Shooting with a truncated series for a linear-plus-quadratic potential in three dimensions

A particle in three dimensions has H = −∇² + V with V = r²/4 − r/4 (ħ²/2m = 1). E₀ is its lowest energy with angular momentum ℓ = 3. Enclose E₀ with a few terms of a Taylor series.

Writing ψ = r³Yf(r), with Y a spherical harmonic, makes f a radial function in 9 dimensions, with ∇²f = f″ + 8f′/r and weight r⁸.

Solve (H − E)Pφ = 0 by a series P = Σcₙrⁿ with c₀ = 1, and cut it off, leaving (H − E)Pφ = Rφ. If P > 0 and R ≥ 0, Barta's inequality gives E₀ ≥ E. If R ≤ 0 up to a first zero of P, then Pφ cut off there is a trial state, and E₀ ≤ E.

With E = 17/5 and φ = e^(−2r), n(n + 7)cₙ = (4n + 12)cₙ₋₁ − (37/5)cₙ₋₂ − (1/4)cₙ₋₃ + (1/4)cₙ₋₄. So c₁ = 16/8 = 2, c₂ = (40 − 37/5)/18 = 163/90 and c₃ = (652/15 − 74/5 − 1/4)/30 = 341/360. Stopping there,
  P = 341r³/360 + 163r²/90 + 2r + 1 > 0
  R = 341r⁵/1440 + 311r⁴/1440 − 3133r³/450 + 1287r²/100 = (341/1440)r³(r − 3)² + (2357/1440)r²(r − 14/5)² + 523r³/7200 + 337r²/9000 ≥ 0
so E₀ ≥ 17/5 = 3.4.

With E = 5 and φ = e^(−3r/2), n(n + 7)cₙ = (3n + 9)cₙ₋₁ − (29/4)cₙ₋₂ − (1/4)cₙ₋₃ + (1/4)cₙ₋₄. So c₁ = 12/8 = 3/2, c₂ = (45/2 − 29/4)/18 = 61/72, c₃ = (61/4 − 87/8 − 1/4)/30 = 11/80 and c₄ = (231/80 − 1769/288 − 3/8 + 1/4)/44 = −4867/63360. Stopping there,
  P(6) = 1 + 9 + 61/2 + 297/10 − 43803/440 < 0
  −R = 4867r⁶/253440 − 13579r⁵/253440 − 20679r⁴/28160 + 16963r³/6336 = r³(r − 9/2)²(4867r/253440 + 697/7920) + (1/32)r³(r − 5)² + r³(41/360 − 2103r/112640) ≥ 0 up to r = 6
so E₀ ≤ 5.

So 3.40 ≤ E₀ ≤ 5.00, a gap of 42% of the height above the bottom of the well (3.82). Numerically (uncertified) E₀ ≈ 3.755. On the same scale the lower bound misses it by 9.3%, and the upper by 33%.